Proving the ground-state spin of a square-planar d⁵ complex as the crystal field varies

The cluster has seven orbitals and nine electrons, with model parameters in eV:
- ion A: orbitals xz, yz, xy, z² and x²−y² at ε = −11.6, with x²−y² raised by 1.5; U = 4, J = 0.8
- ligand L: orbitals z² and x²−y² at ε = 0; no interaction
Each atom has Σ εᵢnᵢ + U Σ nᵢ↑nᵢ↓, plus Kanamori's (U − 5J/2)nᵢnⱼ − 2J Sᵢ·Sⱼ + J(c†ᵢ↑c†ᵢ↓cⱼ↓cⱼ↑ + h.c.) for each pair of its orbitals. The hopping −t Σσ (c†ᵢσ cⱼσ + h.c.) has t = 1 for A(z²)–L(z²); t = 1.7 for A(x²−y²)–L(x²−y²). Ligand orbitals are named after the d orbitals whose symmetry they share.

Let H(λ) be this Hamiltonian with λ eV added to the levels of A(z²) and A(x²−y²). E(S) is the finite model's lowest energy with nine electrons and total spin S. Which spin is lowest at each point of 0.5 ≤ λ ≤ 4?

Lower bounds are rounded down, intervals where the spin is proved are rounded inwards, and those that contain a crossing outwards. Percentages come from the printed intervals.

Values on a grid prove nothing in between, but each E is a minimum of functions linear in λ, and so is concave. It therefore lies above the chord through any two lower bounds, between their points, and below the straight line ⟨H(λ)⟩ of any one trial state, whose slope is that state's occupation of the raised orbitals. The lower bounds below come from verified Cholesky factorizations (the numbers of multiplets are 490 for S = 1/2, 224 for S = 3/2 and 21 for S = 5/2; 0.5 s in all), and the lines from the lowest state at each point, rounded upwards.

λ | E(1/2) ≥ | line above E(1/2) | E(3/2) ≥ | line above E(3/2) | E(5/2) ≥ | line above E(5/2)
0.5 | −38.6928 | −39.2781 + 1.1709λ | −39.9529 | −40.8279 + 1.7502λ | −40.4588 | −41.5658 + 2.2143λ
1.5 | −37.6533 | −39.0173 + 0.9094λ | −38.2837 | −40.668 + 1.5897λ | −38.2812 | −41.5012 + 2.1468λ
2 | −37.2301 | −38.7999 + 0.785λ | −37.5079 | −40.5366 + 1.5145λ | −37.2137 | −41.4612 + 2.1238λ
2.4 | −36.9349 | −38.5961 + 0.6923λ | −36.9134 | −40.4137 + 1.4585λ | −36.3673 | −41.4286 + 2.109λ
4 | −36.0743 | −37.7046 + 0.4076λ | −34.7311 | −39.8618 + 1.2828λ | −33.0280 | −41.3056 + 2.0695λ

The lines above E(1/2) from λ = 2.4 and 4 meet at λ ≈ 3.13137, at a height of −36.4283. The nearest rival chord, under E(3/2), is at −35.9159 there and clears both ends too, so S = 1/2 on that whole interval. Between λ = 0.5 and 1.5, the chord under E(3/2) minus the line −41.5658 + 2.2143λ above E(5/2) goes from 0.50575 to −0.03935, which gives S = 5/2 from 0.5 up to 1.427. Between λ = 1.5 and 0.5, the chord under E(5/2) minus the line −40.668 + 1.5897λ above E(3/2) goes from 0.00225 to −0.58565, which gives S = 3/2 from 1.5 down to 1.4962. Between λ = 2.4 and 2, the chord under E(3/2) minus the line −38.5961 + 0.6923λ above E(1/2) goes from 0.02118 to −0.2964, which gives S = 1/2 from 2.4 down to 2.3734. The points were chosen one at a time, each near the middle of a long stretch that was still open. Using every interval's chords and the lines from its two ends, they decide this much:

point added | proved | share of the range left open
0.5 and 4 | S = 5/2 on (0.5, 1.2); S = 1/2 on (2.77, 4) | 45%
2 | S = 5/2 on (0.5, 1.4); S = 3/2 on (1.55, 2.29); S = 1/2 on (2.47, 4) | 9.4%
2.4 | S = 5/2 on (0.5, 1.4); S = 3/2 on (1.55, 2.37); S = 1/2 on (2.38, 4) | 4.6%
1.5 | S = 5/2 on (0.5, 1.4943); S = 3/2 on (1.4962, 2.37); S = 1/2 on (2.3734, 4) | 0.15%

The sextet and the quartet cross somewhere in 1.4943 ≤ λ ≤ 1.4962. At λ = 1.5 their lines' slopes are 2.1468 and 1.5897, so raising λ favours the quartet. The quartet and the doublet cross somewhere in 2.3700 ≤ λ ≤ 2.3734. At λ = 2.4 their lines' slopes are 1.4585 and 0.6923, so raising λ favours the doublet.